Two biased qubits with antisymmetric exchange, and one mode with bond coupling

With Pauli matrices X, Y, Z and an untruncated oscillator a, in units of a's quantum,
H = 0.5(X₁ + Z₁ + X₂ + Z₂) + 0.5(X₁Z₂ − Z₁X₂) + a†a + 0.3(X₁Z₂ − Z₁X₂)(a + a†).
Bound the ground energy E from below, by sums of squares and by constraints on the ground state's moments.

Bounds are rounded outwards (lower ones down, upper ones up). Gaps and percentages come from the printed numbers.

H is real. A Ritz state with up to 8 quanta gives E ≤ −1.91873284, which is S ≈ 0.187 below the uncoupled level at −1.732. Dropping the square A†A with A = 0.3(X₁Z₂ − Z₁X₂) + a leaves −0.18 + 0.5(X₁ + Z₁ + X₂ + Z₂) + 0.5(X₁Z₂ − Z₁X₂) + 0.18Y₁Y₂, so E ≥ −1.9840, a gap of 0.35 S.

Any other squares A†A may be dropped too, if what remains acts on the qubits alone. Letting A combine a, a† and qubit operators of the same symmetry gives −1.9200, closing 98% of that gap. Further terms in A, the best pair first, with the runners-up in brackets:
Y₁Y₂a and Y₁Y₂a†: −1.918768, 99.9% closed (in their place, the pair with X₁Z₂a would reach about −1.918812 and that with X₁X₂a −1.919450).

Allowing every A that is linear in the oscillator is the same as minimizing ⟨H⟩ over moments of degree 2 with all ⟨A†A⟩ ≥ 0, and gives −1.91873321. An eigenstate also has ⟨[H, O]⟩ = 0.
A ground state has ⟨O†[H, O]⟩ ≥ 0 as well, since O cannot lower its energy. One case limits the fourth moment:
O = a²: ⟨0.6(X₁Z₂a†²a − Z₁X₂a†²a) + 2a†²a²⟩ ≤ 0.

In the table O runs over the products whose commutator fits the degree, and ⟨Oᵢ†[H, Oⱼ]⟩ is a positive matrix. A row keeps the bound from a subset of its constraints if that came out higher.
constraints | moments | lower bound | gap/S | time
degree 2: squares | 51 | −1.91873321 | 2.0e-6 | 10 ms
and [H, O] | 51 | −1.91873290 | 3.2e-7 | 10 ms
and O†[H, O] | 51 | −1.91873290* | 3.2e-7 | 40 ms
degree 4: squares alone | 125 | −1.91873321 | 2.0e-6 | 40 ms
and O†[H, O] for O = a² | 125 | −1.91873292 | 4.3e-7 | 50 ms
and [H, O] | 125 | −1.91873286 | 1.1e-7 | 60 ms
and O†[H, O] | 125 | −1.91873285* | 5.3e-8 | 0.1 s
*Proved, but the solver was too inaccurate to tell whether these constraints give more.
Squares of degree 4 alone gain nothing, as their quartic terms cannot cancel. The solver's residuals are bounded with the ground state's ‖aᵏψ‖ ≤ 0.6ᵏ, which follows from taking those powers for O. Maximizing ⟨H⟩ under the last row's constraints gives E ≤ −1.9187328 with no trial state.

With ⟨H⟩ held below the Ritz bound, the sixth row encloses these moments of the equal mixture of ground states:
moment | first row's optimum (uncertified) | proved
⟨X₁⟩ | −0.159 | [−0.1592, −0.1591]
⟨Z₁⟩ | −0.830 | [−0.8302, −0.8301]
⟨X₂⟩ | −0.830 | [−0.8302, −0.8301]
⟨Z₂⟩ | −0.159 | [−0.1592, −0.1591]
⟨X₁Z₂⟩ | −0.450 | [−0.4501, −0.4500]
⟨Z₁X₂⟩ | 0.946 | [0.9463, 0.9464]
⟨X₁Z₂a⟩ | −0.283 | [−0.2828, −0.2827]
⟨Z₁X₂a⟩ | 0.417 | [0.4169, 0.4170]
⟨a²⟩ | 0.210 | [0.2099, 0.2100]